Band bottom of a tetragonal array of quantum dots with space group P4₂/mcm

A particle in the infinite continuum has H = −∇²/(4π²) + V. The cell is spanned by perpendicular vectors of lengths 1, 1 and 1.25. With centres in fractional coordinates, V = −3 in cubes of side 0.2 (parallel to the axes) centred at (0.3, 0.3, 0.3), (0.3, 0.3, 0.7), (0.3, 0.7, 0.2), (0.3, 0.7, 0.8), (0.7, 0.3, 0.2), (0.7, 0.3, 0.8), (0.7, 0.7, 0.3) and (0.7, 0.7, 0.7); and V = 0 elsewhere. Bound its least energy E₀.

Bounds are rounded outwards (lower ones down, upper ones up), and each term in a sum's upper bound is rounded up. Percentage widths come from the printed numbers.

The cubes fill f = 8×0.2³/1.25 ≈ 0.05120 of the cell. So ⟨V⟩ ≈ −0.15360, its variance is σ² ≈ 0.4372, and −3 ≤ E₀ ≤ −0.1536. Wave vectors are listed in the reciprocal basis, so exp(2πi G·r) is periodic for integers G = (h, j, l), and |G|² = h² + j² + 0.64l². The ground state is periodic, and every wave but the constant has kinetic energy t = |G|² ≥ 0.64. Temple's bound fails, since 0.64 − 3 doesn't exceed ⟨V⟩. Capping all those t at 0.64 lowers H to 0.64 + V minus 0.64 times the projector on the constant. So E is a lower bound if 0.64 + V − E is positive, with harmonic mean at least 0.64. At E = −2.401 that mean is 1/(0.0512/0.041 + 0.9488/3.041) ≈ 0.64070.

The Fourier coefficients are V(G) = V f F S, where F is the product of sin x/x at x = π × side × each Cartesian component of G, and S is the mean of exp(−2πi G·r) over the centres. Let w sum |V(G)|² over a set of equivalent G, so that by Parseval the w total σ². Among the first shells, it vanishes for (0, 0, 1) and (1, 0, 1). Off the constant, H ≥ t − 3, so by the Schur complement any E below −2.36 with Σ w/(t − 3 − E) ≤ ⟨V⟩ − E is a lower bound. Try E = −2.3601, with F and w calculated from unrounded values:

G | count | t | F | S | w | w/(t − 0.6399) ≤
(1, 0, 0) | 4 | 1 | 0.935 | −0.309 | 0.007887 | 0.02191
(1, 1, 0) | 4 | 2 | 0.875 | 0.095 | 0.000659 | 0.00049
(0, 0, 2) | 2 | 2.56 | 0.840 | −0.809 | 0.02178 | 0.01135
(1, 1, 1) | 8 | 2.64 | 0.839 | 0.280 | 0.01037 | 0.00519
(1, 0, 2) | 8 | 3.56 | 0.786 | 0.25 | 0.00728 | 0.00250
(2, 0, 0) | 4 | 4 | 0.757 | −0.809 | 0.03538 | 0.01053

The remaining 0.35384, or 81% of σ², has t ≥ 4.56 and adds at most 0.09027. The total, 0.14224, is under ⟨V⟩ − E ≥ 2.20649, so E₀ ≥ −2.3601, which beats −2.401.

Now keep all waves below t = Λ, and write [g] for a function's matrix in them. Schur's bound subtracts ([V²] − [V]²)/(Λ − 3 − E) from [V]. Capping the kinetic energy at Λ replaces [V] by [1/(Λ + V − E)]⁻¹ − Λ + E, since a positive g is at least [1/g]⁻¹. Either way, E is a lower bound if t plus that matrix has no eigenvalue below E.

waves | Λ | Ritz (upper) | Schur | capped | width/(⟨V⟩ − E₀) | time
1 | 0.640 | −0.15 | −2.55 | −2.41 | 2746% | 3 ms
19 | 2.56 | −0.16 | −1.06 | −0.92 | 923% | 5 ms
41 | 4.56 | −0.18 | −0.51 | −0.43 | 304% | 6 ms
139 | 9.64 | −0.215 | −0.287 | −0.275 | 73% | 22 ms
399 | 18.2 | −0.233 | −0.252 | −0.250 | 21% | 0.2 s
1011 | 33.4 | −0.2359 | −0.2432 | −0.2429 | 8.5% | 2.3 s

So −0.2429 ≤ E₀ ≤ −0.2359. The table's percentages take ⟨V⟩ − E₀ as 0.0823. From 139 waves on, the width falls about as Λ^−1.7. The Ritz state has kinetic energy 0.12, and 12% of its weight in the cubes, which fill 5.1%.

Second-order perturbation theory has Σw/t ≈ 0.00789 + 0.00033 + 0.00851 + 0.00393 + 0.00204 + 0.00885, plus at most 0.07760. Its energy, in [−0.2628, −0.1851], isn't placed on either side of E₀ by these bounds.

At other strengths:

V scaled by | ⟨V⟩ | capped, one wave | E₀ from 399 waves
−1 | 0.1536 | 0.0272 | [0.1080, 0.1125]
0.25 | −0.0384 | −0.2212 | [−0.04273, −0.04214]
1 | −0.1536 | −2.4010 | [−0.250, −0.233]
4 | −0.6144 | −11.3946 | [−4.6, −3.4]